Anticommutation bounds for the Kitaev–Γ model on a 6-site fragment of the square lattice

With Pauli matrices X, Y, Z on 6 sites, H is the sum of
4XᵢXⱼ − YᵢZⱼ − ZᵢYⱼ on i–j = 2–3, 4–5
4YᵢYⱼ − XᵢZⱼ − ZᵢXⱼ on i–j = 2–5, 3–6
4ZᵢZⱼ − XᵢYⱼ − YᵢXⱼ on i–j = 1–3, 5–6
Bound its lowest eigenvalue E₀.

Bounds, including those on the stars' eigenvalues, are rounded outwards (lower ones down, upper ones up). Percentages come from the printed bounds.

The 18 terms alone give E₀ ≥ −6×4 − 12×1 = −36. If strings P anticommute in pairs, (Σ cP)² = Σ c². Split H into such groups, and add up their minima:
  4X₂X₃ + 4Y₃Y₆ + 4Z₁Z₃ ≥ −√48
  −Y₂Z₃ − X₃Z₆ − X₁Y₃ ≥ −√3
  −Z₂Y₃ − Z₃X₆ − Y₁X₃ ≥ −√3
  4X₄X₅ + 4Y₂Y₅ + 4Z₅Z₆ ≥ −√48
  −Y₄Z₅ − Z₂X₅ − Y₅X₆ ≥ −√3
  −Z₄Y₅ − X₂Z₅ − X₅Y₆ ≥ −√3
So E₀ ≥ −2×√48 − 4×√3 ≥ −20.785.

Or split H into stars, each with half of each of one site's bonds. Their lowest eigenvalues are at least −2.001 for {1,4}, −3.071 for {2,6} and −3.916 for {3,5}, so E₀ ≥ −17.976.

From above, take a stabilizer state with Y₄Z₅ = X₂Z₅ = X₃Z₆ = Y₁X₃ = +1 and X₂X₃ = −1. Then Z₅Z₆ = X₂X₃·X₂Z₅·X₃Z₆ = −1. The other 12 terms average 0, as each anticommutes with one of these (Y₂Z₃ with X₂Z₅, Z₂Y₃ with X₂Z₅, X₄X₅ with X₂Z₅, Z₄Y₅ with X₂Z₅, Y₂Y₅ with X₂X₃, Z₂X₅ with X₂X₃, Y₃Y₆ with X₂X₃, Z₃X₆ with X₂X₃, …). So E₀ ≤ −2×4 − 4×1 = −12.

Diagonalization certifies −15.15846 ≤ E₀ ≤ −15.15845. Relative to that upper bound, the groups are 37% off, the stars 19% and the stabilizer state 21%. A moment bound minimizes ⟨H⟩ requiring only ⟨O†O⟩ ≥ 0, for O in the span of 1 and:
  the 18 single Paulis (45 moments after symmetry): E₀ ≥ −33.181, 119% off
  the 18 terms, knowing only which anticommute (Lovász): E₀ ≥ −20.785, 37% off
  the terms, with their true products (96 moments): E₀ ≥ −15.804, 4.3% off
  + all strings on a site or bond (171 moments): E₀ ≥ −15.658, 3.3% off
  + products of touching terms (414 moments, 0.2 s): E₀ ≥ −15.15846, <0.001% off
  + products of any two terms (513 moments, 0.6 s): E₀ ≥ −15.15846, <0.001% off

Uncertified means of each type of term:
term | Lovász | last relaxation | a ground state
XX | −0.577 | −0.613 | −0.613
YZ | 0.577 | 0.587 | 0.587
ZY | 0.577 | −0.277 | −0.276
YY | −0.577 | −0.422 | −0.422
XZ | 0.577 | 0.667 | 0.667
ZX | 0.577 | −0.305 | −0.305
ZZ | −0.577 | −0.613 | −0.613
XY | 0.577 | −0.045 | −0.046
YX | 0.577 | 0.356 | 0.356